Concavity in a coupling for Rydberg atoms with blockade on the Petersen graph

The bonds ⟨ij⟩ are 1–2, 1–5, 1–6, 2–3, 2–7, 3–4, 3–8, 4–5, 4–9, 5–10, 6–8, 6–9, 7–9, 7–10, 8–10. Each atom is 0 or 1 (excited, at energy δ), and bonded atoms are never both excited. Each allowed flip has amplitude −g. Bound the lowest eigenvalue E(δ) over the whole range given, and at its midpoint the ground-state mean O of dH/dδ, which is the number of excited sites.
  (a) g = 2; −1 ≤ δ ≤ 3
  (b) g = 2; −3 ≤ δ ≤ 1
  (c) g = 1; −6 ≤ δ ≤ −2
  (d) g = 1; −7 ≤ δ ≤ −5

Bounds are rounded outwards (lower ones down, upper ones up). Percentages come from the rounded numbers as printed.

(a) No off-diagonal element is positive, so by Perron–Frobenius some ground state is nonnegative and has every symmetry. Up to the site permutations (1 2 3 4 9 6)(5 7 8), (1 3)(4 6)(5 8) and (1 10)(2 8)(6 7), the amplitudes (with their weights) are ψ₁ on 0000000000 (1), ψ₂ on 1000000000 (10), ψ₃ on 1010000000 (30), ψ₄ on 1010001000 (10), ψ₅ on 1010000010 (20), ψ₆ on 1010000011 (5). The weight w counts the configurations that share an amplitude. H is symmetric for the squared norm Σ wψ², and ⟨H⟩ = Σ wψ(Hψ)/Σ wψ². On the amplitudes, H acts as
  (Hψ)₁ = −20ψ₂
  (Hψ)₂ = −2ψ₁ + δψ₂ − 12ψ₃
  (Hψ)₃ = −4ψ₂ + 2δψ₃ − 2ψ₄ − 4ψ₅
  (Hψ)₄ = −6ψ₃ + 3δψ₄
  (Hψ)₅ = −6ψ₃ + 3δψ₅ − 2ψ₆
  (Hψ)₆ = −8ψ₅ + 4δψ₆

For any positive ψ, the lowest level is a weighted average of the entry-by-entry ratios Hψ/ψ, as the overlap of ψ with that nonnegative ground state shows. So the least ratio is a lower bound (Barta). Barta's bound at the two ends:
  at δ = −1, ψ = (60, 37, 25, 16, 20, 19) gives Hψ = (−740, −457, −310, −198, −248, −236) and E ≥ −236/19 ≥ −12.43
  at δ = 3, ψ = (36, 13, 5, 2, 2, 1) gives Hψ = (−260, −93, −34, −12, −14, −4) and E ≥ −65/9 ≥ −7.23
A minimum of linear functions is concave, so in between E lies above the chord through these bounds: E ≥ −11.13 + 1.3δ.

The trial state (9, 4, 2, 1, 1, 1) gives
  E ≤ [−720 − 1680 − 1320 − 120 − 280 − 40 + (160 + 240 + 30 + 60 + 20)δ]/(81 + 160 + 120 + 10 + 20 + 5) = (−4160 + 510δ)/396,
so −9.830 ≤ E(1) ≤ −9.21. The midpoint's ground state is a trial state at both ends, so E(midpoint ± s) ≤ E(midpoint) ± sO. Thus (−7.23 + 9.21)/2 ≤ O ≤ (−9.21 + 12.43)/2, or 0.990 ≤ O ≤ 1.610. Numerically (uncertified) E(1) ≈ −9.251 and O ≈ 1.294, so the range is 48% of |O|.

(b) Now
  (Hψ)₁ = −20ψ₂
  (Hψ)₂ = −2ψ₁ + δψ₂ − 12ψ₃
  (Hψ)₃ = −4ψ₂ + 2δψ₃ − 2ψ₄ − 4ψ₅
  (Hψ)₄ = −6ψ₃ + 3δψ₄
  (Hψ)₅ = −6ψ₃ + 3δψ₅ − 2ψ₆
  (Hψ)₆ = −8ψ₅ + 4δψ₆

Barta's bound at the two ends:
  at δ = −3, ψ = (26, 22, 21, 16, 27, 44) gives Hψ = (−440, −370, −354, −270, −457, −744) and E ≥ −457/27 ≥ −16.93
  at δ = 1, ψ = (39, 18, 9, 5, 5, 3) gives Hψ = (−360, −168, −84, −39, −45, −28) and E ≥ −28/3 ≥ −9.34
The chord gives E ≥ −11.2375 + 1.8975δ.

The trial state (15, 9, 6, 4, 5, 5) gives
  E ≤ [−2700 − 9180 − 11520 − 1440 − 4600 − 1000 + (810 + 2160 + 480 + 1500 + 500)δ]/(225 + 810 + 1080 + 160 + 500 + 125) = (−30440 + 5450δ)/2900,
so −13.135 ≤ E(−1) ≤ −12.37. The ends then give (−9.34 + 12.37)/2 ≤ O ≤ (−12.37 + 16.93)/2, or 1.515 ≤ O ≤ 2.280. Numerically E(−1) ≈ −12.381 and O ≈ 1.869, so the range is 41% of |O|.

(c) Now
  (Hψ)₁ = −10ψ₂
  (Hψ)₂ = −ψ₁ + δψ₂ − 6ψ₃
  (Hψ)₃ = −2ψ₂ + 2δψ₃ − ψ₄ − 2ψ₅
  (Hψ)₄ = −3ψ₃ + 3δψ₄
  (Hψ)₅ = −3ψ₃ + 3δψ₅ − ψ₆
  (Hψ)₆ = −4ψ₅ + 4δψ₆

Barta's bound at the two ends:
  at δ = −6, ψ = (1, 1, 2, 1, 9, 54) gives Hψ = (−10, −19, −45, −24, −222, −1332) and E ≥ −74/3 ≥ −24.67
  at δ = −2, ψ = (14, 13, 14, 11, 23, 48) gives Hψ = (−130, −124, −139, −108, −228, −476) and E ≥ −139/14 ≥ −9.93
The chord gives E ≥ −2.56 + 3.685δ.

The trial state (0, 0, 1, 1, 4, 15) gives
  E ≤ [−270 − 30 − 1440 − 1200 + (60 + 30 + 960 + 4500)δ]/(30 + 10 + 320 + 1125) = (−2940 + 5550δ)/1485,
so −17.300 ≤ E(−4) ≤ −16.92. The ends then give (−9.93 + 16.92)/2 ≤ O ≤ (−16.92 + 24.67)/2, or 3.495 ≤ O ≤ 3.875. Numerically E(−4) ≈ −16.964 and O ≈ 3.768, so the range is 10% of |O|.

(d) Now
  (Hψ)₁ = −10ψ₂
  (Hψ)₂ = −ψ₁ + δψ₂ − 6ψ₃
  (Hψ)₃ = −2ψ₂ + 2δψ₃ − ψ₄ − 2ψ₅
  (Hψ)₄ = −3ψ₃ + 3δψ₄
  (Hψ)₅ = −3ψ₃ + 3δψ₅ − ψ₆
  (Hψ)₆ = −4ψ₅ + 4δψ₆

Barta's bound at the two ends:
  at δ = −7, ψ = (1, 1, 1, 1, 5, 34) gives Hψ = (−10, −14, −27, −24, −142, −972) and E ≥ −486/17 ≥ −28.59
  at δ = −5, ψ = (1, 1, 2, 2, 8, 40) gives Hψ = (−10, −18, −40, −36, −166, −832) and E ≥ −104/5 = −20.8
The chord gives E ≥ −1.325 + 3.895δ.

The trial state (0, 0, 0, 0, 2, 13) gives
  E ≤ [−520 − 520 + (240 + 3380)δ]/(80 + 845) = (−1040 + 3620δ)/925,
so −24.695 ≤ E(−6) ≤ −24.6. The ends then give (−20.8 + 24.6) ≤ O ≤ (−24.6 + 28.59), or 3.800 ≤ O ≤ 3.990. Numerically E(−6) ≈ −24.652 and O ≈ 3.895, so the range is 4.9% of |O|.